A pseudospin-9/2 Bose gas with collision energies 0, 4, 4, 8, 7: bounds for all particle numbers

N bosons share the 10 states of a pseudospin f = 9/2, such as the lowest Landau level of a sphere with 9 vortices. With n_F the number of pairs of total spin F = 1, 3, 5, 7, 9,
H = 4 n₃ + 4 n₅ + 8 n₇ + 7 n₉.
Bound the ground-state energy E_N for every N, and the energy per pair e = lim 2E_N/N².

Bounds are rounded outwards (lower ones down, upper ones up). Pair fractions are rounded to sum to 1.

The energy per pair is linear in the fractions x_F of pairs with each F, and any condensate bounds it from above. In one Zeeman state the x_F are squared Clebsch–Gordan coefficients, and the energies are about 7 for |9/2⟩, 7.471 for |7/2⟩, 6.284 for |5/2⟩, 5.970 for |3/2⟩ and 5.250 for |1/2⟩. The lowest has x = (5/33, 20/143, 2/13, 1400/7293, 882/2431). Among all superpositions of two Zeeman states, the following have the two lowest interior minima. The state √p |9/2⟩ + √(1 − p) |−9/2⟩ has 7 p² + 7 (1 − p)² + (50047/12155) p(1 − p), which is 220217/48620 ≤ 4.530 at p = 1/2. The state √p |3/2⟩ + √(1 − p) |−1/2⟩ has at most 5.9696 p² + 5.2503 (1 − p)² + 8.6214 p(1 − p), which is at most 4.911 at p = 0.362. A search over all 10 amplitudes finds nothing below the best of these, so e ≤ 4.530, with x ≈ (0.245, 0.206, 0.046, 0.003, 0.500).

For k = 1, …, 9, the rank-k multipole's square, N + 2 Σ R_k(F) n_F with the 6j symbol R_k(F) = 10{9/2 9/2 F; 9/2 9/2 k}, isn't negative. So G_k = Σ R_k(F) x_F ≥ −1/(N − 1), which tends to 0. Minimizing over the x_F under such conditions bounds e from below. Start from e ≥ 0 at x₁ = 1, and each time impose the violated one that gains most. Bounds come from the unrounded minima.
1. G₁ = (−95 x₁ − 75 x₃ − 39 x₅ + 13 x₇ + 81 x₉)/99 is −95/99 there. Imposing G₁ ≥ 0 gives e ≥ 3.778, at x₁ = 81/176 and x₉ = 95/176. In its place, G₃ (which was −0.76) would give 2.507, G₈ (which was −0.45) would give 1.925 and G₅ (which was −0.39) would give 1.864.
2. G₈ = (−2210 x₁ + 2380 x₃ + 1156 x₅ + 103 x₇ + x₉)/4862 is −0.209 there. Imposing G₈ ≥ 0 gives e ≥ 4.455, at x₁ ≈ 0.200, x₅ ≈ 0.382 and x₉ ≈ 0.418. In its place, G₅ (which was −0.16) would give 4.417 and G₃ (which was −0.19) would give 4.163.
3. G₅ = (−338 x₁ + 387 x₃ − 339 x₅ + 376 x₇ + 36 x₉)/858 is −0.212 there. Imposing G₅ ≥ 0 gives e ≥ 4.520, at x₁ ≈ 0.24647, x₃ ≈ 0.20721, x₅ ≈ 0.04414 and x₉ ≈ 0.50218.
4. G₇ = (5746 x₁ − 11424 x₃ + 19176 x₅ + 4603 x₇ + 81 x₉)/43758 is −0.00146 there. Imposing G₇ ≥ 0 gives e ≥ 4.529, at x₁ ≈ 0.245653, x₃ ≈ 0.205444, x₅ ≈ 0.045965, x₇ ≈ 0.002942 and x₉ ≈ 0.499996. In its place, G₃ (which was −0.00017) would give 4.521.
5. G₃ = (−4550 x₁ + 555 x₃ + 2709 x₅ − 1568 x₇ + 1764 x₉)/6006 is −0.000300 there. Imposing G₃ ≥ 0 gives e ≥ 4.529, at x₁ ≈ 0.245, x₃ ≈ 0.206, x₅ ≈ 0.046, x₇ ≈ 0.003 and x₉ ≈ 0.500.
All 9 now hold. As Σ x_F = 1,
4 x₃ + 4 x₅ + 8 x₇ + 7 x₉ = 220217/48620 + (54017/22100) G₁ + (27343/4420) G₅ + (4193/715) G₇ + (12761/18700) G₃,
so for every N, (220217/48620) N(N − 1) − (67083/4420) N ≤ 2E_N ≤ (220217/48620) N(N − 1).

The two sides meet: e = 220217/48620, against a mean of 65/11 over all pair states. So the condensate √(1/2) |9/2⟩ + √(1/2) |−9/2⟩ is a global minimum, and any other also has G₁ = G₃ = G₅ = G₇ = 0. Unrounded, the best condensate has, for k ≤ 8, G₁ = 0, G₂ ≈ 0.55, G₃ = 0, G₄ ≈ 0.13, G₅ = 0, G₆ ≈ 0.010, G₇ = 0, G₈ ≈ 0.00021.

At finite N, the bounds on E_N are:
N | ≥ (same certificate) | ≥ (linear program at this N) | ≤ (diagonalization) | ≤ (condensate)
5 | 7.3 | 29.7 | 35.9 | 45.3
6 | 22.4 | 48.8 | 54.4 | 68.0
8 | 66.1 | 101.3 | 108.4 | 126.9
9 | 94.7 | 134.3 | 144.8 | 163.1
12 | 207.8 | 260.4 | 271.9 | 299.0